A spin glass with local fields on the square lattice, repeating every 20 sites

The infinite square lattice consists of the integer points (x, y), with metric R² = x² + y². Spins σ = ±1 have H = −Σ J σσ′ − Σ η σ, with bonds on the pairs at R² = 1. The couplings have periods (5,0) and (0,4). Counting x from 0 along each row, the rows y = 0 to 3 of a cell are abcde, fghij, klmno, pqrst. Two letters name a bond, which may cross into the next cell. Unless listed, J = 1 and η = 0.

Sample 1: J = −1 on ej, fg, fj, fk, in, kl, mn, mr, pq; η = −1 on l, r; η = 1 on j, t; η = 2 on a, e, f, i, n.
Sample 2: J = −1 on bq, ij, kp; η = 1 on e, n, t; η = −2 on m, r; η = 2 on c.
Sample 3: J = −1 on cd, de, di, in, ko, lq, mr, ns, ot, pq; η = −1 on k, p; η = 1 on g, m, o; η = −2 on b, d.
Sample 4: J = −1 on bc, de, ej, fk; η = −1 on e; η = 1 on a, b, k; η = −2 on j.

Bound each sample's ground-state energy per cell, E₀, over all configurations of the infinite lattice.

Per cell, E = −S + 2W, where S is the sum of the strengths |J| and |η|, and W is that sum over the broken (positive) terms. A loop with a negative product of J, or a path [a…b] with a negative product of J and its two end fields, must break one of these terms. If such loops and paths are weighted so that those through each term add to at most its strength, their total weight is at most W. Those tried here repeat no letter, paths have at most 6 terms, and loops must close in the infinite lattice.

Sample 1 has S = 54. Its shortest candidates have 3 terms ([ej], [fj], [in]), and the best weights give W ≥ 2. Breaking in, j in every cell (a single letter is a field) would pay for these, but gives abgf no break. Allowing up to 4, 5, 6, 8 terms (20, 57, 161, 229 candidates) gives 7, 8, 17/2, 9.
The certificate puts weight 1 on [in]; 1/2 on [ej], [fj], abgf, abqp, deji, fglk, [rst], [apkf], [edcr], [fjon], [ihmn], [ihgl], bcrmlq, klmrqp, [lqrst], cdijonmh. So E₀ ≥ −54 + 2·9 = −36.
Setting σ = −1 only on b, c, g, h, l, m, q, r breaks ab, cd, ej, fj, fk, hi, in, mr, rs, so W = 9 and E₀ = −36. The shortest loops and paths proved 22% of W. A ground state can break terms with spare strength only at zero density, and here these are ae, af, bc, bg, ch, ds, et, gh, ko, ns, ot, pt, a, e, f.

Sample 2 has S = 49. Its shortest candidates have 3 terms ([cr], [mn]), and the best weights give W ≥ 2. Breaking cr, mn in every cell would pay for these, but gives abqp no break. Allowing up to 4 terms (13 candidates) gives 7.
The certificate puts weight 1 on [cr], [mn], abqp, ijon, kotp, [chm], [rst]. So E₀ ≥ −49 + 2·7 = −35.
Setting σ = +1 on the whole cell breaks bq, ij, kp, m, r, so W = 7 and E₀ = −35. The shortest loops and paths proved 29% of W. Strength is spare on ae, af, bc, bg, cd, de, di, ds, ej, et, fg, fj, fk, gh, gl, hi, kl, lm, lq, mr, ns, qr, e.

Sample 3 has S = 49. Its shortest candidate has 3 terms ([bg]), and the best weights give W ≥ 1. Breaking bg in every cell would pay for it, but gives abqp no break. Allowing up to 4, 5, 6, 14 terms (12, 38, 101, 4089 candidates) gives 7, 7, 8, 8.
The certificate puts weight 1 on [bg], abqp, fjok, [detp]; 1/2 on cdsr, hinm, [bcd], [klm], [bchm], [dino], chidsr, [klmno]. So E₀ ≥ −49 + 2·8 = −33.
Setting σ = +1 only on d, l, m, n, o breaks ds, gl, hm, jo, kl, pq, d, g, so W = 9 and E₀ ≤ −31. The bounds differ by 11% of the cost 2W, because gl, of strength 1, carries no weight. Other loops and paths, and larger cells of spins, were not tried.

Sample 4 has S = 46. Its shortest candidates have 3 terms ([ae], [ej]), and the best weights give W ≥ 1. Breaking e in every cell would pay for these, but gives aejf no break. Allowing up to 4 terms (12 candidates) gives 6.
The certificate puts weight 1 on bchg, dets, fglk, [afj], [bae], [jok]. So E₀ ≥ −46 + 2·6 = −34.
Setting σ = −1 only on e breaks ae, bc, et, fk, j, so W = 6 and E₀ = −34. The shortest loops and paths proved 17% of W. Strength is spare on ap, bq, cd, cr, di, ej, hi, hm, ij, in, kp, lm, lq, mn, mr, no, ns, ot, pq, pt, qr, rs.

All this took 0.6 s, with the cell's loops and paths already listed.